Where are the electrons of Th¹⁵⁺?

The thorium ion Th¹⁵⁺ has 75 electrons and a fixed nucleus, with H = Σᵢ(−½∇ᵢ² − 90/rᵢ) + W (continuum, nonrelativistic, atomic units), where W sums 1/rᵢⱼ over 2775 pairs. Let n count the electrons within R of the nucleus. Bound ⟨n⟩ in an exact ground state, of energy E, for R = 0.022, 0.076, 0.2, 0.59 and 1.2 bohr.

Bounds are rounded outwards (lower ones down, upper ones up). The gap and percentages come from the printed numbers.

The Hartree–Fock determinant [Xe] 4f¹⁴ 5d⁷ ⁴F gives E ≤ −24294. So for any number t, a lower bound L on H + tn gives, in the ground state, t⟨n⟩ ≥ L − E ≥ L + 24294. Smearing the 75 electrons to Gaussians of width s lowers their repulsion, and their difference from a screening charge (charges q shaped like exp(−r²/a²)) has a positive Coulomb energy. Dropping that square gives Onsager's inequality W ≥ Σᵢu(rᵢ) − D, with u(r) = maxₛ[Σq erf(r/√(a² + s²))/r − 1/(√(2π)s)] and D = ΣΣqq′/√(π(a² + a′²)). That leaves independent electrons, whose lowest levels we add up. At t = 0, (q, a) = (3.4, 0.022), (13.7, 0.081), (32.1, 0.24), (25.5, 0.6) gives D ≤ 8618.77 (the unrounded sum of self-energies near 210, 924, 1713, 432 and cross terms near 626, 511, 163, 1959, 651, 1429). At a few radii, with one term for each Gaussian and the smeared electron's self-energy last, adding the terms as rounded:

r | best s | u(r) | screened charge 90 − ru
0.01 | 0.012 | 145 + 188 + 151 + 48 − 33 = 499 | 85.0
0.03 | 0.017 | 99 + 179 + 150 + 48 − 23 = 453 | 76.4
0.1 | 0.036 | 34.0 + 121.8 + 141.2 + 47.4 − 11.1 = 333.3 | 56.7
0.3 | 0.084 | 11.3 + 45.7 + 96.8 + 43.9 − 4.7 = 193.0 | 32.1
1 | 0.32 | 3.40 + 13.70 + 32.09 + 24.54 − 1.25 = 72.48 | 17.5

Lower bounds on the filled levels of −½∇² − 90/r + u are 1s² −3567.10, 2s² −629.76, 2p⁶ −611.10, 3s² −167.05, 3p⁶ −157.53, 3d¹⁰ −139.27, 4s² −50.15, 4p⁶ −45.69, 4d¹⁰ −37.25, 4f¹⁴ −25.54, 5s² −18.53, 5p⁶ −16.73, 5d⁷ −13.50, so E ≥ −16068.74 − 8618.77 ≥ −24688. That gap, 394 or 1.6% of the upper bound's size, gets divided by t, so t can't be small, while a large t distorts the atom.

The term tn is a barrier of radius R for t > 0, which bounds the count from below, and a well for t < 0, which bounds it from above. The screening is refitted each time. The table has the best t tried from a round series, and, if that gives information, a smaller and a larger one.

R | t | L | count
0.022 | 1000 | −22827 | ≥ 1.4
0.022 | 2000 | −21204 | ≥ 1.5
0.022 | 5000 | −18190 | ≥ 1.2
0.022 | −700 | −26136 | ≤ 2.7
0.022 | −1500 | −27958 | ≤ 2.5
0.022 | −3000 | −32042 | ≤ 2.6
0.076 | 150 | −23245 | ≥ 6.9
0.076 | 300 | −21929 | ≥ 7.8
0.076 | 700 | −19198 | ≥ 7.2
0.076 | −150 | −26271 | ≤ 13.2
0.076 | −300 | −28018 | ≤ 12.5
0.076 | −700 | −33621 | ≤ 13.4
0.2 | 70 | −22822 | ≥ 21.0
0.2 | 150 | −20972 | ≥ 22.1
0.2 | 300 | −18633 | ≥ 18.8
0.2 | −50 | −26156 | ≤ 37.3
0.2 | −100 | −27779 | ≤ 34.9
0.2 | −200 | −31530 | ≤ 36.2
0.59 | 20 | −23514 | ≥ 39.0
0.59 | 50 | −22022 | ≥ 45.4
0.59 | 100 | −20264 | ≥ 40.3
0.59 | −30 | −26599 | ≤ 76.9 (no information)
0.59 | −70 | −29407 | ≤ 73.1
0.59 | −150 | −35307 | ≤ 73.5
1.2 | 20 | −23326 | ≥ 48.4
1.2 | 50 | −21638 | ≥ 53.1
1.2 | 100 | −19569 | ≥ 47.2
1.2 | −700 | −77170 | ≤ 75.6 (no information)

For the barrier of height 300 and radius 0.076, (q, a) = (3.1, 0.022), (13.2, 0.091), (33.9, 0.25), (24.6, 0.64) gives D ≤ 8083.53 and, per electron, the lower bounds 1s² −3306.28, 2s² −488.11, 2p⁶ −429.77, 3s² −144.28, 3p⁶ −133.73, 3d¹⁰ −128.75, 4s² −45.31, 4p⁶ −41.16, 4d¹⁰ −34.80, 4f¹⁴ −28.14, 5s² −17.35, 5p⁶ −15.69, 5d⁷ −12.96, so H + tn ≥ −13844.94 − 8083.53 ≥ −21929. Hence ⟨n⟩ ≥ (−21929 + 24294)/300 ≥ 7.8.

For the well of depth 300 and radius 0.076, (q, a) = (2.9, 0.02), (15.4, 0.069), (30, 0.23), (26.4, 0.56) gives D ≤ 9337.64 and, per electron, the lower bounds 1s² −3822.21, 2p⁶ −824.44, 2s² −808.30, 3s² −180.56, 3d¹⁰ −171.23, 3p⁶ −169.46, 4s² −52.15, 4p⁶ −47.44, 4d¹⁰ −43.52, 4f¹⁴ −22.52, 5s² −18.82, 5p⁶ −16.97, 5d⁷ −14.70, so H + tn ≥ −18679.62 − 9337.64 ≥ −28018. Hence ⟨n⟩ ≤ (−28018 + 24294)/(−300) ≤ 12.5.

Taking the best rows, and that the count lies between 0 and 75:

R | subshells with ⟨r⟩ < R | determinant's count | certified count | enclosed charge 90 − ⟨n⟩
0.022 | 1s | 2.0 | 1.5 to 2.5 | 87.5 to 88.5
0.076 | 1s 2s 2p | 10.0 | 7.8 to 12.5 | 77.5 to 82.2
0.2 | 1s 2s 2p 3s 3p 3d | 27.7 | 22.1 to 34.9 | 55.1 to 67.9
0.59 | 1s 2s 2p 3s 3p 3d 4s 4p 4d 4f | 60.1 | 45.4 to 73.1 | 16.9 to 44.6
1.2 | 1s 2s 2p 3s 3p 3d 4s 4p 4d 4f 5s 5p 5d | 73.7 | 53.1 to 75.0 | 15.0 to 36.9

The intervals span 50%, 47%, 46%, 46% and 30% of the determinant's counts. On average at most 21.9 electrons lie beyond 1.2 bohr.